A Delsarte–Yudin test of a cyclic code of length 6 and dimension 3 over GF(3) as a ground state of exp(−4r²) on S¹¹

N = 27 classical particles lie on the unit sphere in ℝ¹², and r is the chord between two. The energy E sums exp(−4r²) over all 351 pairs, and E₀ is its minimum. The candidate is the sequences of length 6 over GF(3) that obey the linear recurrence with characteristic polynomial z³ + 2z² + 2z + 1, with each symbol replaced by a vertex of an equilateral triangle centred at 0 and the whole vector normalized.

Bounds are rounded outwards (lower ones down, upper ones up). Unlike other decimals, differences from a bound (also as percentages) use its printed value.

Words that differ in w places have the inner product 1 − (1/4)w. The code is linear, and listing it gives each word's partners as 4 at w = 3, 18 at w = 4, 4 at w = 6.

With t = x·y = 1 − r²/2, a pair has f(t) = exp(8t − 8). The zonal polynomials of S¹¹ are P₁ = t, P₂ = (12t² − 1)/11, P₃ = (14t³ − 3t)/11, P₄ = (224t⁴ − 84t² + 3)/143, P₅ = (288t⁵ − 160t³ + 15t)/143, … Decimals are calculated from unrounded values, and then rounded.
t | partners n | f | P₂ | P₃ | P₄ | P₅
−1/2 | 4 | 6.14421×10⁻⁶ | 2/11 | −1/44 | −4/143 | 7/286
0 | 18 | 0.000335463 | −1/11 | 0 | 3/143 | 0
1/4 | 4 | 0.00247875 | −1/44 | −17/352 | −1/104 | 49/4576
So E/N = ½ Σ n f = 0.00798896. The candidate's structure factors S_k = 1 + Σ n P_k are S₁ = 0, S₂ = 0, S₃ = 63/88, S₄ = 27/22, S₅ = 1305/1144, so it's a 2-design. Any configuration's S_k are sums of squares, and for h = Σ c_k P_k,
2E/N = 27c₀ − h(1) + Σ n (f − h) + Σ_(k≥1) c_k S_k.
A bound needs h ≤ f and c₁, c₂, … ≥ 0.

Interpolating f at its own −1/2, −1/2, 0, 0, 1/4, 1/4 gives Newton coefficients 6.14421×10⁻⁶, 4.91537×10⁻⁵, 0.00121897, 0.00566232, 0.0271306, 0.0702582, and h = 0.00253363 + 0.0144155 P₁ + 0.0359396 P₂ + 0.0564341 P₃ + 0.0509592 P₄ + 0.0348851 P₅. It proves E₀/N ≥ −0.06338, and misses the candidate by (c₃S₃ + c₄S₄ + c₅S₅)/2 ≈ 0.0714.

In an ideal 3-design, the 26 partners would have Σt = −1, Σt² = 5/4, Σt³ = −1. Gauss quadrature puts them at the roots of 56t² + 44t − 1, that is at −0.8078, 0.0221, with weights 1.9, 24.1. Let h touch f nearby. The divided differences of f at −2/3, −2/3, 0, 0 are
order 0: 1.61960×10⁻⁶, 1.61960×10⁻⁶, 0.000335463, 0.000335463
order 1: 1.29568×10⁻⁵, 0.000500765, 0.0026837
order 2: 0.000731712, 0.0032744
order 3: 0.00381404
Newton's products expand as
t + 2/3 = 2/3 + P₁
(t + 2/3)² = 19/36 + (4/3) P₁ + (11/12) P₂
(t + 2/3)²t = 1/9 + (83/126) P₁ + (11/9) P₂ + (11/14) P₃
So h = 0.000820221 + 0.003501 P₁ + 0.00533234 P₂ + 0.00299675 P₃. The slack f − h = (t + 2/3)²t² f⁽⁴⁾(ξ)/24 is nonnegative, like every derivative of f. Hence E₀/N ≥ (27c₀ − h(1))/2 ≈ (27 × 0.000820221 − 0.0126503)/2, and
0.00474 ≤ E₀/N ≤ 0.00799.

These bounds differ by 0.00325, which is 41% of the upper bound. Of the slack, 2.2% comes from t = −1/2, 64.7% from t = 1/4 and 33.1% from S₃. The candidate is not a ground state: numerical descent reaches a verified E/N ≤ 0.00563, which is below the candidate's E/N by 0.00236, or 73% of the gap. So 0.00474 ≤ E₀/N ≤ 0.00563.

Lower degrees give 0.0032 (degree 1, contacts at −0.038) and 0.0044 (degree 2, contacts at −1, 0.01).